A wire network of six cells at flux 1/2 per square

· · 1 1 ·
2 2 2 2 ·
3 4 4 5 6

Equal digits mark the unit squares of one cell, and thin wires follow the cells' outlines. With f = 1/2 flux quanta per square, bound the lowest eigenvalue λ of (−i d/ds − a)², where a is the vector potential along a wire and junctions are Kirchhoff. In a superconductor, λ sets the Little–Parks shift of Tc.

Bounds are rounded outwards (lower ones down, upper ones up). Percentages come from the printed bounds.

From the picture's lower left corner, the junctions are at A(2, 2), B(4, 2), C(0, 1), D(1, 1), E(3, 1), F(4, 1), G(1, 0), H(3, 0), I(4, 0). A ring of length P whose flux is δ from an integer costs at least (2πδ/P)². Share out each wire's kinetic energy among rings:

cells enclosed | wires | P | flux | level | share | share×level ≥
6 | FI FI′ | 4 | 1/2 | π²/16 | 1/10 | 0.0616
1, 2, 3 | AB′ AC BF CG DE DG EF | 14 | 7/2 | π²/196 | 3/10 | 0.0151
1, 2, 5 | AB′ AC BF CD DE EH FI HI | 14 | 7/2 | π²/196 | 3/10 | 0.0151
2, 3, 4 | AB AC BF CG EF EH GH | 12 | 7/2 | π²/144 | 1/5 | 0.0137
2, 4, 5 | AB AC BF CD DG FI GH HI | 12 | 7/2 | π²/144 | 1/5 | 0.0137

No wire's shares may exceed 1 in all, and each wire collects share×level from every ring through it. The phase θ is for later.

wire | cells beside it | ℓ | θ = 2πf∫x dy | share used | cost per probability
AB | 1, 2 | 2 | 0 | 2/5 | 0.0137 + 0.0137 = 0.0274
AB′ | 1 | 4 | −2π | 3/5 | 0.0151 + 0.0151 = 0.0302
AC | 2 | 3 | 0 | 1 | 0.0151 + 0.0151 + 0.0137 + 0.0137 = 0.0576
BF | 2 | 1 | −4π | 1 | 0.0151 + 0.0151 + 0.0137 + 0.0137 = 0.0576
CD | 2, 3 | 1 | 0 | 1/2 | 0.0151 + 0.0137 = 0.0288
CG | 3 | 2 | 0 | 1/2 | 0.0151 + 0.0137 = 0.0288
DE | 2, 4 | 2 | 0 | 3/5 | 0.0151 + 0.0151 = 0.0302
DG | 3, 4 | 1 | −π | 1/2 | 0.0151 + 0.0137 = 0.0288
EF | 2, 5 | 1 | 0 | 1/2 | 0.0151 + 0.0137 = 0.0288
EH | 4, 5 | 1 | −3π | 1/2 | 0.0151 + 0.0137 = 0.0288
FI | 5, 6 | 1 | −4π | 3/5 | 0.0616 + 0.0151 + 0.0137 = 0.0904
FI′ | 6 | 3 | −5π | 1/10 | 0.0616
GH | 4 | 2 | 0 | 2/5 | 0.0137 + 0.0137 = 0.0274
HI | 5 | 1 | 0 | 1/2 | 0.0151 + 0.0137 = 0.0288

The cheapest wire bounds the whole, so λ ≥ 0.0274, set by AB and GH. From above, London's trial state has constant modulus. If its phase winds (1, 2, 0, 1, 1, 0) times around the cells, its loop currents 2πj obey Kirchhoff's equations, with lengths as resistances and winding − flux as the source:

6j₁ − 2j₂ = 1 − 1
−2j₁ + 10j₂ − j₃ − 2j₄ − j₅ = 2 − 2
−j₂ + 4j₃ − j₄ = −1/2
−2j₂ − j₃ + 6j₄ − j₅ = 1 − 1
−j₂ − j₄ + 4j₅ − j₆ = 1 − 1/2
−j₅ + 4j₆ = −1/2

Thus j ≈ (−0.0016, −0.0048, −0.1279, −0.0067, 0.0969, −0.1008), and Σj×(right side) ≈ 0.1628. Times 4π², over the total length 25, this gives λ ≤ 0.2571. The windings (1, 2, 0, 1, 0, 1) give the next-lowest value, 0.2934.

Solving on each wire gives an exact count. The levels below k² number Σ⌊kℓ/π⌋ plus the negative pivots of the Hermitian matrix with diagonal Σ cot kℓ and off-diagonals −Σexp(iθ)/sin kℓ.

Here every kℓ is below π, so only the pivots count.

k | pivots, A to I | count
0.2974 | 2.69, 2.09, 4.04, 5.12, 7.38, 0.848, 4.65, 1.14, 0.235 | 0
0.2975 | 2.68, 2.09, 4.03, 5.11, 7.38, 0.833, 4.65, 1.06, −0.225 | 1

The count gives 0.088446 ≤ λ ≤ 0.088507. The rings reach 31% of that upper bound, and London's exceeds it by 190%.

The three methods at this and other fields:

flux f | rings' bound, best shares | λ | London's bound | windings
1/16 | 0.0253 | 0.0480 to 0.0481 | 0.0507 | (0, 0, 0, 0, 0, 0)
1/8 | 0.0445 | 0.0732 to 0.0733 | 0.0770 | (0, 1, 0, 0, 0, 0)
3/16 | 0.0550 | 0.134 to 0.135 | 0.165 | (0, 1, 0, 0, 0, 0)
1/4 | 0.0629 | 0.159 to 0.160 | 0.198 | (0, 1, 0, 1, 0, 0)
3/8 | 0.0520 | 0.136 to 0.137 | 0.250 | (1, 2, 0, 1, 0, 0)
1/2 | 0.0290 | 0.088446 to 0.088507 | 0.258 | (1, 2, 0, 1, 1, 0)